Ground-state bootstrap of a circuit of six Josephson junctions on three islands

Superconducting islands 1, 2 and 3 and the ground, 0, are joined by the junctions 1–0, 1–2 (flux phase π), 1–3 (flux phase π), 2–0, 2–3 (area 0.5, flux phase π) and 3–0. A junction of the default area, 1, has capacitance C and Josephson energy 10, in units of e²/2C. H = 4nᵀc⁻¹n + V, where c is the capacitance matrix in units of C, nⱼ = −i ∂/∂φⱼ counts Cooper pairs, with no cut-off, and
  V = −10 cos φ₁ − 10 cos φ₂ − 10 cos φ₃ + 10 cos(φ₁ − φ₃) + 10 cos(φ₁ − φ₂) + 5 cos(φ₂ − φ₃).
Bound the ground energy E₀ on both sides.

Bounds, including derived ones, are rounded outwards (lower ones down, upper ones up). Gaps and growth factors come from the printed numbers.

Here c = [3, −1, −1; −1, 2.5, −0.5; −1, −0.5, 2.5], so the charging energy is (12n₁² + 12n₁n₂ + 12n₁n₃ + 13n₂² + 10n₂n₃ + 13n₃²)/6. The ground state is invariant under (φ₁, φ₂, φ₃) → (−φ₁, −φ₂, −φ₃) and (φ₂, φ₃) → (φ₃, φ₂). For an angle θ, write i[H, θ] = 2κm with [θ, m] = i, and V′ = i[m, V]. The stationarity of m sin tθ is the recursion 2κt⟨m cos tθ m⟩ = ⟨V′ sin tθ⟩ − ½κt³⟨cos tθ⟩. For instance, at t = 1:
  θ = φ₁: κ = 2, m = n₁ + 0.5n₂ + 0.5n₃, V′ = 10 sin φ₁ + 5 sin φ₂ + 5 sin φ₃ − 5 sin(φ₁ − φ₃) − 5 sin(φ₁ − φ₂)
    ⟨m cos θ m⟩ = 1.25 − 0.25⟨cos φ₁⟩ − 0.625⟨cos φ₂⟩ − 0.625⟨cos φ₃⟩ − 1.25⟨cos 2φ₁⟩ − 0.625⟨cos(φ₁ + φ₂)⟩ − 0.625⟨cos(φ₁ + φ₃)⟩ + 0.625⟨cos(φ₁ − φ₃)⟩ + 0.625⟨cos(φ₁ − φ₂)⟩ + 0.625⟨cos(2φ₁ − φ₃)⟩ + 0.625⟨cos(2φ₁ − φ₂)⟩
  θ = φ₁ − φ₃: κ = 13/6, m = (6n₁ + n₂ − 7n₃)/13, V′ = (60 sin φ₁ + 10 sin φ₂ − 70 sin φ₃ − 130 sin(φ₁ − φ₃) − 50 sin(φ₁ − φ₂) − 40 sin(φ₂ − φ₃))/13
    ⟨m cos θ m⟩ = (−780 + 420⟨cos φ₁⟩ + 360⟨cos φ₃⟩ − 169⟨cos(φ₁ − φ₃)⟩ − 240⟨cos(φ₁ − φ₂)⟩ − 300⟨cos(φ₂ − φ₃)⟩ − 360⟨cos(2φ₁ − φ₃)⟩ − 60⟨cos(φ₁ + φ₂ − φ₃)⟩ − 420⟨cos(φ₁ − 2φ₃)⟩ + 60⟨cos(φ₁ − φ₂ − φ₃)⟩ + 780⟨cos(2φ₁ − 2φ₃)⟩ + 300⟨cos(2φ₁ − φ₂ − φ₃)⟩ + 240⟨cos(φ₁ + φ₂ − 2φ₃)⟩)/676

For a real periodic F, H is the local energy ε = (H exp F)/exp F plus a positive form in the operators ∂ⱼ − ∂ⱼF. Take
  F = 0.8 cos φ₁ + 1.1 cos φ₂ + 1.1 cos φ₃ − 1.1 cos(φ₁ − φ₃) − 1.1 cos(φ₁ − φ₂) − 0.2 cos(φ₂ − φ₃)
  ∂₁F = −0.8 sin φ₁ + 1.1 sin(φ₁ − φ₃) + 1.1 sin(φ₁ − φ₂)
  ∂₂F = −1.1 sin φ₂ − 1.1 sin(φ₁ − φ₂) + 0.2 sin(φ₂ − φ₃)
  ∂₃F = −1.1 sin φ₃ − 1.1 sin(φ₁ − φ₃) − 0.2 sin(φ₂ − φ₃)
  ε = (−7124 − 6692 cos φ₁ − 7732 cos φ₂ − 7732 cos φ₃ + 768 cos 2φ₁ + 1056 cos(φ₁ + φ₂) + 1056 cos(φ₁ + φ₃) + 7732 cos(φ₁ − φ₃) + 7732 cos(φ₁ − φ₂) + 1573 cos 2φ₂ + 1210 cos(φ₂ + φ₃) + 2940 cos(φ₂ − φ₃) + 1573 cos 2φ₃ − 1056 cos(2φ₁ − φ₃) − 1056 cos(2φ₁ − φ₂) − 242 cos(φ₁ + φ₂ − φ₃) − 1694 cos(φ₁ − 2φ₃) − 242 cos(φ₁ − φ₂ + φ₃) + 484 cos(φ₁ − φ₂ − φ₃) − 1694 cos(φ₁ − 2φ₂) − 352 cos(2φ₂ − φ₃) − 352 cos(φ₂ − 2φ₃) + 1573 cos(2φ₁ − 2φ₃) + 1210 cos(2φ₁ − φ₂ − φ₃) + 1573 cos(2φ₁ − 2φ₂) + 352 cos(φ₁ + φ₂ − 2φ₃) + 352 cos(φ₁ − 2φ₂ + φ₃) + 64 cos(2φ₂ − 2φ₃))/1200
A sum of squares proves ε ≥ −18.48, so E₀ ≥ −18.48.

At level L, an operator O combines products of up to L of V's exponentials, and of up to L − 1 with one nⱼ. Every state has ⟨O†O⟩ ≥ 0, and the ground state is stationary and has ⟨O†[H, O]⟩ ≥ 0 too. The least and greatest ⟨H⟩ that they allow bound E₀, by exactly checked semidefinite duals. The gap is from the lower bound to the best trial energy, relative to the zero-point energy, E₀ − min V ≈ 7.52.

L | operators | lower, from ⟨O†O⟩ alone | lower | upper | gap | seconds
1 | 16 | −18.36 | −18.17 | none | 0.091 | 0.1
2 | 94 | −17.516 | −17.496 | −14.28 | 0.0016 | 5

Trial states give E₀ ≤ −14.61 (a product state) and E₀ ≤ −17.484 (all |nⱼ| ≤ 9). With constraints left out at level 2:

restriction | lower | distance from the best trial energy grows by
⟨O†[H, O]⟩ ≥ 0 only at level 1, stationarity kept | −17.515 | ×2.6
no product of two exponentials | −17.549 | ×5.4
no new operator uses φ₁ | −17.502 | ×1.5
no new operator uses φ₂ or φ₃ | −17.534 | ×4.2
no new operator uses φ₂ − φ₃ | −17.499 | ×1.3

The constraints bound other means too. The last two columns are uncertified.

mean of | certified at level 2, with ⟨H⟩ ≤ the trial energy | an optimum of ⟨O†O⟩ ≥ 0 at level 1 | product state
cos φ₁ | [−0.6106, −0.6008] | −0.47 | −0.62
cos(φ₁ − φ₂) | [−0.7749, −0.7698] | −0.74 | −0.65
cos φ₂ | [0.7698, 0.7749] | 0.74 | 0.81
cos(φ₂ − φ₃) | [0.7375, 0.7449] | 0.73 | 0.73
n₁² | [0.759, 0.777] | 0.61 | 0.65
n₁n₂ | [−0.4925, −0.4845] | −0.40 | 0 within 10⁻⁴
n₃² | [0.908, 0.922] | 0.73 | 0.79

The mean of −10 cos φ₁ and of 5 cos(φ₂ − φ₃) is provably positive, so those terms are frustrated. O = −sin φ₁ + 0.5 sin φ₂ + 0.5 sin φ₃ − 0.5 sin(φ₁ − φ₃) − 0.5 sin(φ₁ − φ₂) has zero mean, ⟨O[H, O]⟩ ≤ 4.587 and ⟨O²⟩ ≥ 2.044, so E₁ − E₀ ≤ 2.245 (diagonalization gives 2.037). With a flux phase of 0 on junction 2–3 instead, level 2 and a trial state put E₀ in [−25.5705, −25.5646], lower by at least 8.06.